Stability against breakup of charges (−1, −1, +2, −1, +2) of masses (10, 10, 3, 1.5, 1)

Five point charges move in continuous three-dimensional space, with H = Σ pᵢ²/2mᵢ + Σᵢ<ⱼ qᵢqⱼ/rᵢⱼ and ħ = 1. Particles 1 to 5 have charges −1, −1, +2, −1, +2 and masses 10, 10, 3, 1.5, 1. E is the bottom of the spectrum, at zero total momentum, with identical particles symmetric in space. Labels such as 13 name groups of particles. Is there a bound state, and by how much?

All bounds are rounded outwards (lower ones down, upper ones up). Percentages come from the printed numbers and, except the first trial function's, are rounded down.

By the HVZ theorem the continuum starts at the lowest breakup into two fragments. A trial energy proves binding only against lower bounds on those. A fragment with no attraction counts as 0, and a pair with attraction −g/r and ν = 1/mᵢ + 1/mⱼ has −g²/(2ν). Triples are bounded below by a verified local energy (Barta) or by their pairs, and quadruples by a splitting into triples. Upper bounds come from Gaussians or from their own breakups. Rounded outwards:
13, 23: g = 2, ν = 13/30, energy [−4.615385, −4.615384]
15, 25: g = 2, ν = 1.1, energy [−1.818182, −1.818181]
34: g = 2, ν = 1, energy −2
45: g = 2, ν = 5/3, energy −1.2
123: [−7.177320, −7.164156], at least 55% below its pair 13
125: [−3.017820, −3.002971], at least 65% below its pair 15
134, 234: [−5.307880, −5.296726], at least 14% below its pair 13
135, 235: [−4.622440, −4.615384], not shown to be below its pair 13
145, 245: [−2.392860, −2.375614], at least 30% below its pair 15
345: [−2.003800, −2.000000], not shown to be below its pair 34
1234: [−7.313741, −7.164156]
1235: [−8.078241, −7.164156]
1245: [−3.169421, −3.002971]
1345, 2345: [−5.935921, −5.815384]

The breakups, up to symmetry, are:
fragments | their charges | energy
123 + 45 | 0, +1 | [−8.377320, −8.364156]
1235 + 4 | +2, −1 | [−8.078241, −7.164156]
1234 + 5 | −1, +2 | [−7.313741, −7.164156]
134 + 25 | 0, +1 | [−7.126062, −7.114907]
145 + 23 | 0, +1 | [−7.008245, −6.990998]
1345 + 2 | +2, −1 | [−5.935921, −5.815384]
125 + 34 | 0, +1 | [−5.017820, −5.002971]
135 + 24 | +3, −2 | [−4.622440, −4.615384]
1245 + 3 | −1, +2 | [−3.169421, −3.002971]
345 + 12 | +3, −2 | [−2.003800, −2.000000]
124 + 35 | −3, +4 | 0
The lowest is 123 + 45.

A first trial function is exp(−Σ aᵢⱼrᵢⱼ²), with a₁₃ = a₂₃ = 4.1, a₁₅ = a₂₅ = 0.0063, a₃₄ = 0.0076, a₄₅ = 0.40 and the rest zero. Its kinetic energy is (3/2)Σaν ≈ (3/2)(2 × 4.1 × 13/30 + 2 × 0.0063 × 1.1 + 0.0076 × 1 + 0.40 × 5/3) ≈ 6.36. Each ⟨1/r⟩ is √(8/(πΩ)), where Ω is the pair's resistance in a network of conductances aᵢⱼ: Ω₁₂ = 0.4871, Ω₁₃ = Ω₂₃ = 0.2436, Ω₁₄ = Ω₂₄ = 50.61, Ω₁₅ = Ω₂₅ = 49.99, Ω₃₄ = 50.51, Ω₃₅ = 49.90, Ω₄₅ = 2.471. The potential energy is 2.286 − 4 × 3.233 + 2 × 0.2243 − 4 × 0.2257 − 2 × 0.2245 + 4 × 0.2259 − 2 × 1.015 ≈ −12.68. The total, about −6.32, is 25% short of −8.377320.

Sums of such Gaussians, symmetrized and with every aᵢⱼ locally optimized as a random search adds terms, under a growing cap on their widths, give in ball arithmetic the upper bounds U. Margins are relative, and rounded down.
Gaussians | U | margin below −8.377320 | below −8.364156 (no proof) | seconds
1 | −7.3274 | −12.6% | −12.4% | 0.07
4 | −8.1991 | −2.13% | −1.98% | 0.3
12 | −8.3417 | −0.426% | −0.269% | 1
35 | −8.362441 | −0.178% | −0.0206% | 2.1
100 | −8.364049 | −0.159% | −0.00128% | 5.0
300 | −8.364120 | −0.158% | −4.31×10⁻⁴% | 26

The best U stays 3.6×10⁻⁵ above the fragments' upper bound, with ⟨r₃₅⟩ = 120 in the last trial state. So no binding is found, though these bounds don't exclude it. A separate splitting of H into triples gives E ≥ −10.455, so the binding energy is at most 2.10.